Extinction rate of an epidemic with temporary immunity

Each site of an infinite chain is empty (0) or holds a particle (infected, I, or recovered and immune, R). Strings of adjacent sites change as follows:
I → R at rate 1
R → 0 at rate 1
I0 → II and 0I → II at rate 0.75 each
I → 0 at rate 0.5
Bound the gap α above the empty state: the supremum of the rates at which the mean particle number decays exponentially from every finite start.

Bounds are rounded outwards (lower ones down, upper ones up). The percentage width comes from the printed bounds.

Let [w] count the occurrences of a pattern w, with * for any site, and let a prime denote the expected rate of change. Empty sites can be eliminated, as in [I0] = [I] − [II] − [IR]. Then
[I]′ = −1.5[II] − 0.75[IR] − 0.75[RI]
[R]′ = [I] − [R]
[II]′ = 1.5[I] − 4.5[II] − 0.75[IR] − 0.75[RI] + 1.5[I*I] − 1.5[III] − 1.5[IRI]
[IR]′ = [II] − 2.5[IR] + 0.75[I*R] − 0.75[IIR] − 0.75[IRR]
[RI]′ = [II] − 2.5[RI] + 0.75[R*I] − 0.75[RII] − 0.75[RRI]

Lower bounds. These equations need not close. It is enough to find a combination F, at least a multiple of the particle number, with F′ ≤ −γF in every finite configuration; then α ≥ γ.
- F = 100[I] + [R] has F′ = [I] − [R] − 150[II] − 75[IR] − 75[RI]. On the configurations I, R, II, IR, RI, RR, −F′/F is −0.01, 1.00, 0.74, 0.74, 0.74, 1.00. In general −F′ + 0.01F = 1.01[R] + 150[II] + 75[IR] + 75[RI] ≥ 0, which does not show decay.
- F = 100[I] + [R] − 51[II] − 21[IR] − 21[RI] = 49[I] + [R] + 21[0I] + 30[I0] + 9[IR] has F′ = −75.5[I] − [R] + 37.5[II] + 15.75[IR] + 15.75[RI] − 76.5[I*I] − 15.75[I*R] + 76.5[III] + 15.75[IIR] + 76.5[IRI] + 15.75[IRR] − 15.75[R*I] + 15.75[RII] + 15.75[RRI]. On the configurations I, R, II, IR, RI, RR, −F′/F is 0.76, 1.00, 0.76, 0.76, 0.76, 1.00. In general −F′ − 0.75F = 0.5[I] + 0.25[R] + 0.75[II] + 76.5[I0I] + 15.75[I0R] + 15.75[R0I] ≥ 0, so α ≥ 0.75.

Upper bounds. Ending the process once its particles span more than 2 sites only speeds the decay. The shapes I, R, II, IR, RI, RR then have the generator G = [[−3,1,1.5,0,0,0], [0,−1,0,0,0,0], [1,0,−4.5,1,1,0], [1,0.5,0,−3.25,0,1], [1,0.5,0,0,−3.25,1], [0,2,0,0,0,−2]]. The vector f = (26, 16, 24, 29, 29, 32) has −Gf = (26, 16, 24, 28.25, 28.25, 32) ≤ 1.00f, so α ≤ 1.00. Widths 1, 2, 3, 5, 7 with f optimized give 1.00, 1.00, 1.00, 0.914, 0.839 (the last in 2 s).

An F with F′ ≥ −γF likewise gives α ≤ γ. Linear programs over the patterns up to each length, verified in integers, give:
length | α ≥ | α ≤ | seconds
1 | fails (≈ −0.0010) | 1.00 | 0.2
2 | 0.771 | 1.00 | 0.2
3 | 0.804 | 0.944 | 0.3
4 | 0.808 | 0.878 | 0.6
5 | 0.809 | 0.845 | 6

So 0.809 ≤ α ≤ 0.839, a width of 3.6% of the upper bound. Of the lengths tried, 2 is the first to prove exponential extinction.